Completing the square for a quadratic-plus-cubic potential on the line

(a) A particle on the line has H = −d²/dx² + V with V = |x|³/4 + 2x² (ħ²/2m = 1). E₀ is its lowest energy among odd states. Bound E₀ from below by factorizing H, and from above by a trial state.
(b) As in (a), with V = |x|³/2 + 2x².
(c) As in (a), with V = |x|³ + 2x².

Bounds are rounded outwards (lower ones down, upper ones up). Gaps, and the percentages by which bounds miss, come from the rounded numbers as printed.

(a) Writing ψ = xf(|x|) makes f a radial function in 3 dimensions, with ∇²f = f″ + 2f′/x and weight x². Below, x stands for |x|.

For real W(x), integrating ‖f′ + Wf‖² by parts gives H = A†A + U, with A = d/dx + W and U = V + div W − W², where div W = W′ + 2W/x (it is enough to treat f that vanish near x = 0). As A†A ≥ 0, E₀ ≥ inf U, and a number lies under U if the difference can be written with no negative term.

With W = ax, U = x³/4 + (2 − a²)x² + 3a, and inf U is largest near a = 1.54. For W = 31x/20,
  div W = 93/20 and W² = 961x²/400
  U = x³/4 − 161x²/400 + 93/20
  U − 2247/500 = x³/4 − 161x²/400 + 39/250 = (x − 11/10)²(x/4 + 427/5520) + (121/1725)(x − 83/88)² ≥ 0
so E₀ ≥ 2247/500 = 4.494.

Upper bound. The mean energy of any trial state is at least E₀. The state f = e^(−a²x²/2) has ⟨xⁿ⁺²⟩/⟨xⁿ⟩ = (n + 3)/(2a²) and ⟨x⟩ = 2/(√π·a), and kinetic energy 3a²/2. So ⟨H⟩ = 3a²/2 + 1/(√π·a³) + 3/a², which has a minimum near a = 1.25, and a = 5/4 gives E₀ ≤ 75/32 + 64/(125√π) + 48/25 < 4.55262.

So 4.49400 ≤ E₀ ≤ 4.55262, a gap of 1.3% of the height above the bottom of the well. Numerically (uncertified) E₀ ≈ 4.552116. On the same scale the lower bound misses it by 1.3%, and the upper by 0.011%. In the numerical state, ⟨A†A⟩ makes up 1% of E₀ − 2247/500 and ⟨U − 2247/500⟩ the other 99%.

(b) With W = ax, U = x³/2 + (2 − a²)x² + 3a, and inf U is largest near a = 1.65. For W = 13x/8,
  div W = 39/8 and W² = 169x²/64
  U = x³/2 − 41x²/64 + 39/8
  U − 9641/2048 = x³/2 − 41x²/64 + 343/2048 = (x − 7/8)²(x/2 + 7/32) + x²/64 ≥ 0
so E₀ ≥ 9641/2048 > 4.7075.

Upper bound. The state f = e^(−a²x²/2) has ⟨xⁿ⁺²⟩/⟨xⁿ⟩ = (n + 3)/(2a²) and ⟨x⟩ = 2/(√π·a), and kinetic energy 3a²/2. So ⟨H⟩ = 3a²/2 + 2/(√π·a³) + 3/a², which has a minimum near a = 1.30, and a = 13/10 gives E₀ ≤ 507/200 + 2000/(2197√π) + 300/169 < 4.8238.

So 4.7075 ≤ E₀ ≤ 4.8238, a gap of 2.4% of the height above the bottom of the well. Numerically (uncertified) E₀ ≈ 4.82233. On the same scale the lower bound misses it by 2.4%, and the upper by 0.030%. In the numerical state, ⟨A†A⟩ makes up 5% of E₀ − 9641/2048 and ⟨U − 9641/2048⟩ the other 95%.

(c) With W = ax, U = x³ + (2 − a²)x² + 3a, and inf U is largest near a = 1.83. For W = 9x/5,
  div W = 27/5 and W² = 81x²/25
  U = x³ − 31x²/25 + 27/5
  U − 51/10 = x³ − 31x²/25 + 3/10 = (x − 5/6)²(x + 32/75) + x/60 + 1/270 ≥ 0
so E₀ ≥ 51/10 = 5.1.

With W = kx + b + a/x, U = x³ + (2 − k²)x² − 2bkx − 2ak − b² + 3k + (2b − 2ab)/x + (a − a²)/x², and inf U is largest near a = 0.0426, b = −0.167 and k = 1.99. For W = 2x − 3/16 + 9/(160x),
  div W = 6 − 3/(8x) + 9/(160x²) and W² = 4x² − 3x/4 + 333/1280 − 27/(1280x) + 81/(25600x²)
  U = x³ − 2x² + 3x/4 + 7347/1280 − 453/(1280x) + 1359/(25600x²)
  x²(U − 83/16) = x⁵ − 2x⁴ + 3x³/4 + 707x²/1280 − 453x/1280 + 1359/25600 = (x − 1)²[x(x − 1/3)² + (2/3)(x − 13/48)² + 119/34560] + x/1280 + 19/25600 ≥ 0
so E₀ ≥ 83/16 > 5.187.

Upper bound. The state f = e^(−a²x²/2) has ⟨xⁿ⁺²⟩/⟨xⁿ⟩ = (n + 3)/(2a²) and ⟨x⟩ = 2/(√π·a), and kinetic energy 3a²/2. So ⟨H⟩ = 3a²/2 + 4/(√π·a³) + 3/a², which has a minimum near a = 1.38, and a = 11/8 gives E₀ ≤ 363/128 + 2048/(1331√π) + 192/121 < 5.291.

So 5.187 ≤ E₀ ≤ 5.291, a gap of 2.0% of the height above the bottom of the well. Numerically (uncertified) E₀ ≈ 5.2872. On the same scale the lower bounds 5.100 and 5.187 miss it by 3.5% and 1.9%, and the upper by 0.072%. In the numerical state, and for the last W, ⟨A†A⟩ makes up 4% of E₀ − 83/16 and ⟨U − 83/16⟩ the other 96%.